Weighted Anderson clusters for a spin-½ Heisenberg strip with three sites, one triangle and one hexagon per cell

Each cell n ∈ ℤ has spins aₙ, bₙ and cₙ of length ½ (ħ = 1), and

H = Σₙ [aₙ·bₙ + aₙ·aₙ₊₁ + aₙ·bₙ₊₁ + bₙ·cₙ₊₁ + cₙ·aₙ₊₂].

Bound the ground-state energy per cell, e, by sharing each coupling among its copies in a finite cluster, equally and then optimally.

Gaps come from the printed, rounded bounds.

If the translates of K add up to H, then e is at least K's lowest level. All bounds are verified and rounded outwards. On the consecutive sites a₁, b₁, c₁, a₂, b₂, c₂, a₃ (written a₁…a₃), equal shares give

K = (1/2) (a₁·b₁ + a₂·b₂ + a₁·a₂ + a₂·a₃) + a₁·b₂ + b₁·c₂ + c₁·a₃.

The sectors of K begin at −2.336 for total spin ½ (14 multiplets), −1.424 for 3/2 (14), −0.233 for 5/2 (6) and 1.25 for 7/2 (1). So e ≥ −2.336.

The lowest multiplet has ⟨a₁·b₁⟩ = −0.12 and ⟨a₂·b₂⟩ = −0.01; ⟨a₁·a₂⟩ = 0.01 and ⟨a₂·a₃⟩ = −0.25. To first order, moving part of a positive coupling to a copy with a higher mean raises the level. Optimizing and rounding gives

K = a₂·b₂ + a₁·a₂ + a₁·b₂ + b₁·c₂ + c₁·a₃.

The sectors of K begin at −2.25 for total spin ½, −1.25 for 3/2, −0.25 for 5/2 and 1.25 for 7/2. So e ≥ −2.25.

Matrix-product states of bond dimension χ give e ≤ −0.988 (χ = 2), −1.203 (χ = 4), −1.366 (χ = 8), −1.392 (χ = 16), −1.419 (χ = 32) and −1.426 (χ = 48). For 10 of the 22 clusters tried, picked by their results, the table has the lower bound with equal shares, that level's total spin, and the bound with optimized shares. A gap is the distance to −1.426 as a fraction of |e| ≈ 1.426.

cluster | spins | states | equal shares | total spin | gap | optimized | gap | time
c₁…c₃ | 7 | 128 | −2.313 | ½ | 62% | −2.25 | 58% | 0.04 s
a₁…b₃ | 8 | 256 | −2.280 | 0 | 60% | −2.25 | 58% | 0.04 s
b₁…a₄ | 9 | 512 | −2.128 | ½ | 49% | −1.75 | 23% | 0.09 s
a₁…a₄ | 10 | 1024 | −1.956 | 0 | 37% | −1.705 | 20% | 0.2 s
b₁…b₄ | 10 | 1024 | −1.872 | 0 | 31% | −1.677 | 18% | 0.1 s
c₁…c₄ | 10 | 1024 | −1.882 | 1 | 32% | −1.764 | 24% | 0.2 s
b₁…c₄ | 11 | 2048 | −1.757 | ½ | 23% | −1.617 | 13% | 0.3 s
a₁…c₄ | 12 | 4096 | −1.789 | 0 | 25% | −1.611 | 13% | 0.5 s
a₁…a₅ | 13 | 8192 | −1.692 | ½ | 19% | −1.589 | 11% | 0.7 s
a₁…b₅ | 14 | 16384 | −1.677 | 0 | 18% | −1.570 | 10% | 2 s

So −1.570 ≤ e ≤ −1.426. The lower bound comes from the row a₁…b₅, by a separate certificate that is not printed. Optimized, b₁…c₄ already beats the −1.677 of 14 spins with equal shares.

On a₁…b₅, the rounded shares below, listed from left to right, prove e ≥ −1.571. This cluster's −1.570 in the table above uses the shares before rounding. At the optimum, some state of the lowest level gives all copies of a term one mean. The means are uncertified.

term | copies' means at equal shares | new shares | common mean at the optimum | trial state
aₙ·bₙ | −0.22, 0.09, −0.07, −0.55, −0.54 | 0.05, 0.35, 0.16, 0.24, 0.2 | −0.114 | −0.175
aₙ·aₙ₊₁ | −0.59, −0.14, −0.04, 0.06 | 0.23, 0.14, 0.28, 0.35 | −0.086 | −0.298
aₙ·bₙ₊₁ | −0.18, −0.21, −0.02, −0.19 | 0.34, 0.15, 0.19, 0.32 | −0.408 | −0.057
bₙ·cₙ₊₁ | −0.58, −0.55, −0.68 | 0.26, 0.65, 0.09 | −0.500 | −0.596
cₙ·aₙ₊₂ | −0.70, −0.36, −0.41 | 0.11, 0.49, 0.4 | −0.461 | −0.300

Periodic rings have the uncertified energies per cell −1.2804 for 3 cells (above [−1.570, −1.426]), −1.4114 for 4 (above) and −1.4605 for 5 (inside).

With coupling J on cₙ·aₙ₊₂, the cluster a₁…a₃ has these rounded best shares. The upper bounds use χ ≤ 16.

J | equal-share bound | shares of aₙ·bₙ | aₙ·aₙ₊₁ | e ≥ | e ≤
0.25 | −1.932 | 0, 1 | 1, 0 | −1.6875 | −1.280
0.5 | −2.028 | 0, 1 | 1, 0 | −1.875 | −1.298
1.5 | −2.690 | 0, 1 | 1, 0 | −2.625 | −1.578
2 | −3.054 | 0, 1 | 1, 0 | −3 | −1.847